Inner projections for two particles on a 3-sphere, with inverse-quartic repulsion

Two spin-½ fermions on the surface of a 3-sphere in ℝ⁴ have H = −½(∇₁² + ∇₂²) + V, with V = 10/r⁴ along the chord r, for unit radius. E is the lowest level of symmetry ¹Fᵉ, whose states are functions of r times (ζ₁z₂ − ζ₂z₁)(ζ₁² − ζ₂²), with ζ = x + iy.

Bounds are rounded outwards (lower ones down, upper ones up). Gaps come from the printed numbers.

Write the state as f(r) times the free state with orbital momenta 1 and 3. On f, H = 9 + K + V, and means ⟨…⟩ have the weight r⁶(4 − r²)^(5/2) on [0, 2]. Here Krᵏ = ¼k(k + 12) rᵏ − k(k + 5) rᵏ⁻², so Kr = −6/r + (13/4)r and Kr² = −14 + 7r². Its levels are 0, 7, 16, … ⟨Krᵏ⟩ = 0 and ⟨r⟩ = μ = (65536/15015)/π ≈ 1.389328 give ⟨r⁻¹⟩ = (13/24)μ, ⟨r²⟩ = 2, ⟨r³⟩ = (32/15)μ, ⟨r⁴⟩ = 9/2, ⟨r⁵⟩ = (256/51)μ, ⟨r⁶⟩ = 11, ⟨r⁷⟩ = (4096/323)μ and ⟨r⁸⟩ = 143/5.

Schwarz's inequality gives V ≥ |g⟩⟨g|/⟨g²/V⟩ for any g. Choosing g = (K − ε)f makes this weaker repulsion solvable: it lifts as many of K's levels above ε as the quadratic form G = ⟨fg⟩ + ⟨g²/V⟩ has negative directions. Try f = 1, with Kf = 0 and 1/V = r⁴/10:
⟨r⁴f²⟩ = ⟨r⁴⟩ = 9/2.
So G = (9/20)ε² − ε, negative from 0 to 2.222. Hence E − 9 ≥ 2.222.

At ε = 2.966, one level must be lifted:
f = 1 − 1.75r + 0.00402r²
g ≈ 10.5/r − 3.02228 − 0.497r + 0.0162167r² (used unrounded)
⟨fg⟩ ≈ ⟨10.5/r − 21.39728 + 4.8342r + 0.87381711r² − 0.03037713r³ + 0.000065191054r⁴⟩ ≈ −5.1212970
⟨g²/V⟩ ≈ ⟨11.025r² − 6.346788r³ − 0.13028236r⁴ + 0.33446966r⁵ + 0.01489863r⁶ − 0.001611938r⁷ + 0.000026298071r⁸⟩ ≈ 5.1212781.
G ≈ −0.0000189 < 0, so E − 9 ≥ 2.966. Bazley's projection on 1, 2, 4, 8 and 16 of K's eigenfunctions gives 2.222, 2.896, 2.97029, 2.97075 and 2.97086328.

Building f from the first n of 1, r, r², …, with Rayleigh–Ritz in the same, encloses E − 9. Gaps are relative to V's shift of this level, about 2.97.
n | lower | upper | gap | time
2 | 2.966 | 2.994 | 0.94% | 9 ms
3 | 2.966 | 2.981 | 0.51% | 10 ms
4 | 2.9692 | 2.9719 | 0.091% | 10 ms
6 | 2.97084 | 2.97098 | 0.0047% | 20 ms
8 | 2.970855 | 2.970867 | 0.00040% | 40 ms
12 | 2.97086336 | 2.97086352 | 5.4×10⁻⁶% | 70 ms
16 | 2.9708634718 | 2.9708634756 | 1.3×10⁻⁷% | 0.12 s
So 11.9708634718 ≤ E ≤ 11.9708634756.